Exactly solvable pieces for the SU(3) Heisenberg model on the Union Jack lattice, J = (1, 1/3)

SU(3) spins, each with three colours, sit on the infinite Union Jack lattice (the dual of the tiling 4.8²). Its 2D cell has two sites (A, B), and A(1,0) is A shifted by (1,0) cells. Each cell's six bonds form two symmetry classes:
class 1, J₁ = 1: A–A(1,0), A–A(0,1) (making a connected net)
class 2, J₂ = 1/3: A–B, A–B(1,0), A–B(0,−1), A–B(1,−1) (making a connected net)
H = Σ J Pᵢⱼ counts each bond once, and Pᵢⱼ swaps two sites' colours. Bound the ground-state energy per site, e.

Decimal bounds are rounded outwards (lower ones down, upper ones up). Gaps and percentages come from the printed numbers.

Let pₖ be the mean of ⟨P⟩ over class k. The classes have 1 and 2 bonds per site, so e = p₁ + (2/3)p₂. An operator inequality on a small piece, averaged over its symmetry copies, constrains p₁ and p₂ in any state. Minimizing e under such constraints gives a lower bound. A piece's sites are numbered as listed. The sum C of all swaps within a set equals Σ (column − row) over the boxes of its Young diagram, which has at most three rows, and subsets' diagrams combine by the Littlewood–Richardson rule. Diagrams are given by row lengths, in the order of the C terms.

Single bonds allow −1 ≤ p₁, p₂ ≤ 1, so e ≥ −5/3, with the optimum p = (−1, −1).

Stars.
(a) On the four-arm star {A, A(1,0), A(−1,0), A(0,1), A(0,−1)}, P₁₂+P₁₃+P₁₄+P₁₅ = C(1…5) − C(2…5) has minimum −2, at [2,2,1] [2,2] (C = −2, 0) and [3,1,1] [3,1] (C = 0, 2), and next −1, at [4,1] [4] (C = 5, 6). Its four bonds of class 1 give 4p₁ ≥ −2, which the last optimum's −4 violates.
(b) On the eight-arm star {A, B, A(1,0), A(−1,0), A(0,1), A(0,−1), B(1,0), B(0,−1), B(1,−1)}, P₁₂+P₁₃+P₁₄+P₁₅+P₁₆+P₁₇+P₁₈+P₁₉ = C(1…9) − C(2…9) has minimum −2, at [4,4,1] [4,4] (C = 6, 8), [5,3,1] [5,3] (C = 8, 10), [6,2,1] [6,2] (C = 12, 14) and others, and next −1. Its bonds 1–3, 1–4, 1–5, 1–6 (class 1) and 1–2, 1–7, 1–8, 1–9 (class 2) give 4p₁ + 4p₂ ≥ −2, which the last optimum's −8 violates.
By (a) and (b), e = (1/12)(4p₁) + (1/6)(4p₁ + 4p₂) ≥ −1/6 − 1/3 = −1/2, now at p = (−1/2, 0).

Simplices gain nothing, as p = (−1/2, 0) still satisfies the one inequality kept for these pieces: p₁ + 2p₂ ≥ −3, from equal weights on the triangle {A, B, A(0,1)}.

Complete multipartite pieces.
(c) On the square {A, B, A(−1,0), A(0,1)} (opposite corners first), P₁₃+P₁₄+P₂₃+P₂₄ = C(1…4) − C(3,4) − C(1,2) has minimum −2, at [2,1,1] [2] [1,1] (C = −2, 1, −1) and [2,2] [2] [2] (C = 0, 1, 1), up to swapping like groups of sites, and next 0, for example at [2,1,1] [1,1] [1,1] (C = −2, −1, −1). Its bonds 1–3, 1–4 (class 1) and 2–3, 2–4 (class 2) give 2p₁ + 2p₂ ≥ −2, which the last optimum's −1 satisfies.
They gain nothing, as p = (−1/2, 0) still satisfies all 4 inequalities kept for these pieces. The others aren't listed here.

Pieces with weighted inner bonds gain nothing, as p = (−1/2, 0) still satisfies all 29 inequalities kept for these pieces, which aren't listed here.

Trial states give upper bounds.
A group of n sites, antisymmetrized in n colours, has P = −1 inside. Between groups of n and m sites with s colours in common, ⟨P⟩ = s/(nm).
Colour {A, B, A(−1,0)} with 1,2,3 and {B(0,1)} with 1, and repeat by (1,1) and (1,−1). Then p₁ = (−1 + 3 × 1/3)/4 = 0 and p₂ = (2 × (−1) + 6 × 1/3)/8 = 0, so e ≤ 0.
Random colours have e = 5/9, and the trial state gains 5/9 on that.

Each row keeps the pieces above it, except in the last column. Gaps run from the exact fractions above to the 0 of the trial state, relative to that gain.
pieces added | inequalities kept for these pieces (the strongest for each left side) | e ≥ | gap | e ≥ from these and single bonds
single bonds | 4 | −1.6667 | 300% | −1.6667
stars | 7 | −0.5000 | 90% | −0.5000
simplices | 1 | −0.5000 | 90% | −1.6667
complete multipartite pieces | 4 | −0.5000 | 90% | −0.8334
pieces with weighted inner bonds | 29 | −0.5000 | 90% | −0.9048
The last column also rests on:
  4p₁ ≥ −2, from equal weights on the square {A, A(1,1), A(1,0), A(0,1)} (opposite corners first)
  6p₁ + 3p₂ ≥ −5, from weights 3 (2–3, 2–4) and 1 (1–2, 1–3, 1–4) on the braced square {B, A, A(−1,0), A(0,1)}
  3p₁ + 5p₂ ≥ −4, from weights 2 (3–4, 3–5) and 1 (1–2, 1–3, 1–4, 1–5) on the 5-site piece {A, A(1,0), B, A(−1,0), A(0,1)}
  for complete multipartite pieces, e = (1/3)(2p₁ + 2p₂) + (1/12)(4p₁) ≥ −2/3 − 1/6 = −5/6
  for pieces with weighted inner bonds, e = (1/7)(6p₁ + 3p₂) + (1/21)(3p₁ + 5p₂) ≥ −5/7 − 4/21 = −19/21
Of the inequalities kept in all rows together, 34 aren't printed above, as no bound in the table needs them.

So −0.5000 ≤ e ≤ 0.0000. The trial state leaves slack 2 in (a) and 2 in (b). Multiplied by 1/12 and 1/6, that is 33% and 67% of the gap of 1/2. With e ≤ 0, single bonds and the lettered inequalities force −0.500 ≤ p₁ ≤ 0.667; p₂ ≤ 0.750.

Varying J₂ alone also uses:
  4p₂ ≥ −2, from equal weights on the four-arm star {A, B, B(1,0), B(0,−1), B(1,−1)}
The bound is then a broken line:
J₂ | optimal p | e ≥
0 to 1/2 | (−1/2, 0) | −1/2
1/2 to 2 | (0, −1/2) | −J₂